One qubit and one mode with transverse coupling

With Pauli matrices X, Y, Z and an untruncated oscillator a, in units of a's quantum,
H = Z + a†a + 0.8X(a + a†).
Bound the ground energy E from below, by sums of squares and by constraints on the ground state's moments.

Bounds are rounded outwards (lower ones down, upper ones up). Gaps and percentages come from the printed numbers, unless stated otherwise.

H is real and commutes with Z(−1)^(a†a). A Ritz state with up to 8 quanta gives E ≤ −1.25081768, which is S ≈ 0.251 below the uncoupled level at −1.000. Dropping the square A†A with A = 0.8X + a leaves −0.64 + Z, so E ≥ −1.6400, a gap of 1.6 S.

Any other squares A†A may be dropped too, if what remains acts on the qubit alone. Letting A combine a, a† and qubit operators of the same symmetry gives −1.2859, closing 91% of that gap. Further terms in A, the best pair first:
Za and Za†: −1.2556, 99% closed.

Rounded, such a certificate is H = R + Σ Qᵢⱼvᵢ†vⱼ, with Q positive semidefinite and given by its lower triangle:
v = (X, iY, a, a†, Za, Za†),
Q = [0.6; −0.54, 0.6; 0.28, −0.12, 0.46; 0.12, −0.12, 0, 0.04; −0.12, 0.28, 0.04, 0, 0.46; −0.12, 0.12, 0, −0.04, 0, 0.04].
Expanding reproduces H's terms with oscillators, here up to adjoints:
Xa: 0.28 + 0.12 + 0.28 + 0.12 = 0.8
a†a: 0.46 + 0.04 + 0.46 + 0.04 = 1
iYa: 0.12 − 0.12 + 0.12 − 0.12 = 0
Za†a: 2·0.04 − 2·0.04 = 0
What remains is R = −1.28, so E ≥ −1.28. This short version closes 93% of the first gap.

Allowing every A that is linear in the oscillator is the same as minimizing ⟨H⟩ over moments of degree 2 with all ⟨A†A⟩ ≥ 0, and gives −1.2556. An eigenstate also has ⟨[H, O]⟩ = 0, which that optimum violates. For example, with shares from unrounded bounds:
[H, Xa] = −0.8 − Xa + 2iYa has the mean 0.025. Imposed alone, it closes 7.1% of what is left.
[H, iYa] = −0.8Z + 2Xa − iYa − 1.6(Za² + Za†a) has the mean 0.025. Imposed alone, it closes 1.5% of what is left.
A ground state has ⟨O†[H, O]⟩ ≥ 0 as well, since O cannot lower its energy. One case limits the fourth moment:
O = a²: ⟨1.6Xa†²a + 2a†²a²⟩ ≤ 0.

In the table O runs over the products whose commutator fits the degree, and ⟨Oᵢ†[H, Oⱼ]⟩ is a positive matrix.
constraints | moments | lower bound | gap/S | time
degree 2: squares | 7 | −1.2556 | 0.019 | 9 ms
and [H, O] | 7 | −1.2532 | 0.0095 | 10 ms
and O†[H, O] | 7 | −1.2532 | 0.0095 | 20 ms
degree 4: squares alone | 17 | −1.2556 | 0.019 | 20 ms
and O†[H, O] for O = a² | 17 | −1.250889 | 2.8e-4 | 20 ms
and [H, O] | 17 | −1.250858 | 1.6e-4 | 20 ms
and O†[H, O] | 17 | −1.25081800 | 1.3e-6 | 30 ms
Squares of degree 4 alone gain nothing, as their quartic terms cannot cancel. The solver's residuals are bounded with the ground state's ‖aᵏψ‖ ≤ 0.8ᵏ, which follows from taking those powers for O. Maximizing ⟨H⟩ under the last row's constraints gives E ≤ −1.2508176 with no trial state.

With ⟨H⟩ held below the Ritz bound, the sixth row encloses these moments of the equal mixture of ground states:
moment | first row's optimum (uncertified) | proved
⟨Z⟩ | −0.813 | [−0.8216, −0.8214]
⟨Xa⟩ | −0.392 | [−0.3707, −0.3705]
⟨a²⟩ | 0.313 | [0.2964, 0.2966]
⟨a†a⟩ | 0.184 | [0.1635, 0.1637]